Stark shift of N-methylhydroxylamine at 20 kV/cm

Treat N-methylhydroxylamine (SMILES CNO), with the dihedral C–N–O–H near 120°, as a rigid rotor with principal axes a, b and c, ignoring nuclear spin and any torsion or inversion (whose tunnelling can average away a component of a real dipole). Its calculated dipole (B3LYP/def2-SVPD) is 0.64 D along the a axis, 0.41 D along the b axis and 0.14 D along the c axis. With no angular momentum about the field, a state is a function of the field's direction n = (x, y, z) in the frame (a, b, c). In GHz, with its rounded rotational constants, a coupling of 0.5034 per D·kV/cm and L = −i n×∇ on the unit sphere,

H = 39.8 L_x² + 9.92 L_y² + 8.74 L_z² − 6.44x − 4.13y − 1.41z.

Bound its lowest eigenvalue E, and how well 20 kV/cm orients the dipole. All claims are about this model, not about experiment.

Bounds, including derived ones and any figure marked "at least", are rounded outwards (lower ones down, upper ones up), and the field term's minimum is rounded down. Gaps and percentages come from the printed bounds.

The field term alone gives E ≥ −7.77938. To use the kinetic energy, take Barta's bound E ≥ min Hψ/ψ with ψ = exp(k·n). The linear part of this local energy is (18.66k_x − 6.44)x + (48.54k_y − 4.13)y + (49.72k_z − 1.41)z, and the rest is −39.8(n×k)_x² − 9.92(n×k)_y² − 8.74(n×k)_z². Cancelling the linear part, with k ≈ (0.345, 0.0851, 0.0284), proves E ≥ −1.493. The better choice k = (0.31, 0.08, 0.027) has

Hψ/ψ ≈ −0.6554x − 0.2468y − 0.0676z − 0.0632x² + 0.4335xy + 0.1661xz − 0.8689y² + 0.1719yz − 1.208z².

Add 1.233(x² + y² + z² − 1), which is zero, and complete the squares:

1.17(x + 0.1853y + 0.07098z − 0.2801)² + 0.3239(y + 0.2179z − 0.1935)² + 0.003694(z + 0.8495)² − 1.3396.

Done in exact fractions, this gives E ≥ −1.340.

From above, k = (0.333, 0.084, 0.028) has |⟨n⟩| = coth 2|k| − 1/(2|k|) = 0.222755, with |k| = 0.344571, and energy (0.222755/0.344571)(9.33·0.333² + 24.27·0.084² + 24.86·0.028² − 6.44·0.333 − 4.13·0.084 − 1.41·0.028). Hence E ≤ −0.8440.

For a convergent ladder, keep the spherical harmonics up to J, and within the rest replace the field term by its minimum, about −7.77938. That lowers H and leaves only shell J + 1 coupled; higher shells lie above 8.74(J + 2)(J + 3) − 7.77938. At J = 0 the coupled levels solve E = −6.44²/[3(10.881 − E)] − 4.13²/[3(40.761 − E)] − 1.41²/[3(41.941 − E)], and the bound is the least of all these.

J | lower | Ritz (upper) | gap/|E| | time
0 | −1.3 | 0 | 154% | 4 ms
1 | −0.848 | −0.837 | 1.3% | 4 ms
2 | −0.846107 | −0.846089 | 0.0021% | 6 ms
3 | −0.84610554 | −0.84610552 | 2.4×10⁻⁶% | 6 ms

So the exponentials miss E by 58% from below and 0.25% from above, and the ladder passes them at J = 0 and J = 2. Second-order perturbation theory, −(6.44²/18.66 + 4.13²/48.54 + 1.41²/49.72)/3 = −0.8713, is too low by at least 0.025. Harmonic libration about the field, with quanta 11.74 and 17.31, gives half their sum less 7.77938, or 6.7456, too high by at least 7.5. Taken alone, the dipole along a gives [−0.72059, −0.72058], the dipole along b gives [−0.11695, −0.11694] and the dipole along c gives [−0.013327, −0.013326]; their sum is too low by at least 0.0047.

E is concave in the field, and its slope against the relative field is −√(6.44² + 4.13² + 1.41²)⟨cos⟩, for the angle between dipole and field. At 19.8 and 20.2 kV/cm it is at least −0.82973 and −0.86263, against at most −0.8461 midway. So (−0.82973 + 0.8461)/0.01 ≤ √(6.44² + 4.13² + 1.41²)⟨cos⟩ ≤ (−0.8461 + 0.86263)/0.01, and for N-methylhydroxylamine ⟨cos⟩ lies in [0.2104, 0.2125]. The last Ritz state has ⟨n⟩ = (0.217, 0.054, 0.018), uncertified, for a dipole along (0.828, 0.531, 0.181). The next eigenvalue of this H, 18.66 above E without a field, lies in [19.01969, 19.01970] by the last row's matrices, which is 19.8657 to 19.8659 above it.

Gaps and ratios use the printed bounds unless stated. Intermediate decimals and uncertified values are each rounded from full precision, but the libration estimate uses the printed ones. The comparisons with E use the table's best bounds, which are tighter than the worked exponentials'.